Dicke model of 20 qubits with a diamagnetic term and a direct dipole coupling

N = 20 qubits with Pauli matrices X, Y, Z couple to an untruncated mode through q = a + a† and y = ΣXᵢ/√N. In units of a's quantum,
H = a†a + 0.5ΣZᵢ + 0.25q² + qy + 0.1y².
Enclose the ground energy E over all spin sectors, and ⟨q²⟩.

Bounds are rounded outwards (lower ones down, upper ones up), and product states' energies are rounded up. Gaps come from the printed numbers.

With |A|² = A†A, a†a = |a − a†|²/4 + q²/4 − 1/2, so the commuting coordinates x = (q, y) have the potential xᵀKx/4, with K = [2, 2; 2, 0.4]. The qubits' splitting is Δ = 1. If their total spin were an oscillator (Holstein–Primakoff), the squared frequencies would be the eigenvalues of diag(1, 1)(K + diag(0, 1)), so z² − 3.4z − 1.2 = 0 and z ≈ −0.322, 3.72. A negative root means that ⟨X⟩ = 0 is unstable at large N, so there is no estimate. A product state with ⟨X⟩ = 0.787, and each mode in its best Gaussian state, gives E ≤ −10.879. Ritz's method on 1701 permutation-symmetric states about ⟨X⟩ = 0 gives E ≤ −10.986, a gain of C ≈ 0.107.

From below, subtract |A|²/4 for one operator A on each mode and each qubit, as if the ground state were a Gaussian in x.
For a: A = (a − a†) + 1.25q + 1.23y. Its commutator leaves (1.25 − 1)/2 = 0.125.
For a qubit: A = −icY + 1.27(X − y/√20) + (0.65q + 0.68y)/√20. Its own X has the weight 1.27 + (0.68 − 1.27)/20 = 1.2405, so c = 1/1.2405 ≈ 0.80613 makes the commutator supply 0.5Z. In the sum over the group, Σ(X − y/√N)² = N − y² and its cross terms cancel, so the group costs 20(c² + 1.27²)/4 ≤ 11.314.
Let W's rows be the linear forms in x that end each A. What is left of K is
K + diag(0, 1.27²) − WᵀW = [0.015, 0.0205; 0.0205, 0.0376].
That is positive semidefinite, with the nonzero pivots 0.015, 0.0096, so E ≥ 0.125 − 11.314 = −11.189.

With more digits, and with parts of W left out:
restriction | lower bound | gap/C | time
no x in the mode's A (adiabatic) | −11.589 | 5.6 | 10 ms
W diagonal | −11.934 | 8.9 | 10 ms
no q in the qubits' A | −11.249 | 2.5 | 10 ms
no y in the mode's A | −11.569 | 5.4 | 10 ms
no restriction | −11.151 | 1.5 | 10 ms

Re-optimized squares give H + 0.05q² ≥ −10.625 and H − 0.05q² ≥ −11.897. Subtracting E ≤ −10.986 and dividing shows 7.22 ≤ ⟨q²⟩ ≤ 18.22 in the ground state, where a's vacuum has 1.

With one thing changed, and C taken afresh in each row:
change | product state's ⟨X⟩ | its energy | oscillator estimate | E | gap/C
mode–qubit couplings × 0.25 | 0 | −9.692893 | −9.716086 | [−9.715914, −9.715901] | 5.7e-4
× 0.5 | 0 | −9.692893 | −9.766785 | [−9.766922, −9.766829] | 0.0013
× 0.75 | 0 | −9.6928 | −9.8951 | [−9.8934, −9.8913] | 0.011
× 1.5 | 0.97 | −21.506 | unstable | [−21.629, −21.524] | 5.8
× 2 | 0.991 | −38.4487 | unstable | [−38.5176, −38.4545] | 11
each N × 4 | 0.782 | −44.253 | unstable | [−44.525, −44.356] | 1.6
each N × 20 | 0.781 | −222.253 | unstable | [−222.524, −222.356] | 1.6